Bounds on the charge gap of [3]dendralene in the Pariser–Parr–Pople model

The molecule is C₆H₈, with the SMILES C=CC(=C)C=C. Its six carbons, numbered in that order, have one π orbital each, and the five bonds are 1–2–3–4, 5–6 and 3–5. The Hamiltonian is H = −Σ tᵢⱼhᵢⱼ + U Σ nᵢ↑nᵢ↓ + Σ Vᵢⱼ(nᵢ − 1)(nⱼ − 1), where hᵢⱼ = Σσ (c†ᵢσ cⱼσ + h.c.) hops along a bond. The hopping tᵢⱼ is 2.2 eV on 2–3 and 3–5, and 2.6 eV on the other bonds, with U = 11.26 eV. The geometry is idealized as flat, with bonds of 1.4 Å and 120° angles; 1–2–3–5 and 2–3–5–6 are trans. The last sum has each pair of atoms once. At r Å apart, Vᵢⱼ is Ohno's form U/√(1 + (Ur/14.4)²) rounded to 0.01 eV, which at the shortest distances gives 7.59 eV at 1.40 Å, 5.25 eV at 2.425 Å and 4.68 eV at 2.80 Å.

E(N) is the lowest energy of this finite lattice model with N π electrons and any spin. We bound Δ = E(7) + E(5) − 2E(6), the model's ionization energy less its electron affinity.

Bounds are rounded outwards (lower ones down, upper ones up). Differences and percentages come from the printed numbers.

The Hückel levels are ±4.5855, ±2.6000 and ±1.4742 eV, so six free electrons close a shell below a gap of 2.9484 eV. Atom by atom, the frontier orbitals are (0.43, 0.25, −0.35, −0.62, 0.25, 0.43) at −1.4742 eV and (0.43, −0.25, −0.35, 0.62, −0.25, 0.43) at 1.4742 eV. The interaction alone is least for occupations such as 111110, 111111 and 211111, with 5, 6 and 7 electrons. The graph is bipartite, so particle–hole symmetry gives E(7) = E(5) + 11.26 eV.

energy | N = 5 | N = 6 | N = 7 | second difference
free electrons | −15.8452 | −17.3194 | −15.8452 | 2.9484
least interaction energy | 0 | 0 | 11.26 | 11.26
best determinant found (upper bounds) | −12.521 | −11.481 | −1.261 | 9.180
Lanczos vector (upper bounds) | −13.103 | −12.424 | −1.843 | 9.902

The Lanczos vectors have spins 1/2, 0 and 1/2. To prove Δ > 0, lower bounds on E(5) and E(7) must add up to more than 2×(−12.424) = −24.848 eV. For each N we minimize ⟨H⟩ over moments for which ⟨A†B⟩ is a positive semidefinite matrix and ⟨A†(Σnᵢ − N)⟩ = 0, averaging over the symmetry (1↔6, 2↔5), and verify the dual solution in interval arithmetic. For N = 5 and 7 every multiplet has a member with total Sᶻ = ½, so that is fixed too. Rung 0 draws A and B from 1, cᵢσ, nᵢ, nᵢ↑nᵢ↓, cᵢ↑cᵢ↓ and the spins Sᵢ, and each later rung adds a family, all together with adjoints, spin-rotated images and i ↔ j.

rung | added | most moments | seconds | E(5) ≥ | E(6) ≥ | E(7) ≥ | Δ ≥ | Δ ≤
0 | – | 123 | 0.2 | −16.950 | −17.320 | −5.690 | 2.208 | 19.694
1 | nᵢ↓cᵢ↑ on the 6 atoms | 173 | 0.2 | −15.271 | −13.944 | −4.011 | 5.566 | 12.942
2 | c†c and cc on all 15 pairs (the D, Q and G conditions) | 623 | 4.2 | −13.197 | −12.468 | −1.937 | 9.714 | 9.990
3 | Sᶻᵢcⱼ↑ + S⁻ᵢcⱼ↓ on the 5 bonds | 701 | 4.5 | −13.196 | −12.467 | −1.936 | 9.716 | 9.988
4 | nᵢcⱼ↑ on the 5 bonds | 834 | 6.3 | −13.156 | −12.454 | −1.896 | 9.796 | 9.962
5 | c†ⱼ↓cᵢ↑cᵢ↓ on the 5 bonds | 1002 | 7.9 | −13.137 | −12.444 | −1.877 | 9.834 | 9.942
6 | Sᶻᵢcₖ↑ + S⁻ᵢcₖ↓ on the 5 pairs i, k two bonds apart | 1219 | 14 | −13.130 | −12.441 | −1.870 | 9.848 | 9.936
7 | the spin-½ parts of c†cc, one factor per atom, on the 5 connected triples | 1846 | 42 | −13.113 | −12.430 | −1.853 | 9.882 | 9.914

Rung 0 is the first to prove Δ > 0. By the last, six electrons are favoured over both 5 and 7 for every chemical potential between −12.424 + 13.113 = 0.689 and −1.853 + 12.424 = 10.571 eV. From rung 1 on, the interaction provably widens the free gap of 2.9484 eV. Rung 2 shows that the determinants' 9.180 eV is too low. The last brackets on the three energies are 0.010, 0.006 and 0.010 eV wide, which makes that on Δ 0.032 eV wide, or 0.32% of the trial states' |Δ|.

Rung 7 gives these bounds when it is told less about the sector.

rung 7 with | E(5) ≥ | E(6) ≥ | E(7) ≥ | Δ ≥ | Δ ≤
no condition on Sᶻ | −13.130 | −12.430 | −1.870 | 9.848 | 9.914
only ⟨Σnᵢ⟩ = N | −13.136 | −12.430 | −1.876 | 9.836 | 9.914

These are some of the last rung's uncertified moments, with the symmetry-averaged trial states' in brackets.

moment | N = 5 | N = 6 | N = 7
⟨n₁⟩ | 0.751 (0.751) | 1.000 (1.000) | 1.249 (1.249)
⟨n₂⟩ | 0.980 (0.981) | 1.000 (1.000) | 1.020 (1.019)
⟨n₃⟩ | 0.831 (0.829) | 1.000 (1.000) | 1.169 (1.171)
⟨n₄⟩ | 0.707 (0.707) | 1.000 (1.000) | 1.293 (1.293)
Σ⟨nᵢ↑nᵢ↓⟩ | 0.726 (0.729) | 1.056 (1.057) | 1.726 (1.729)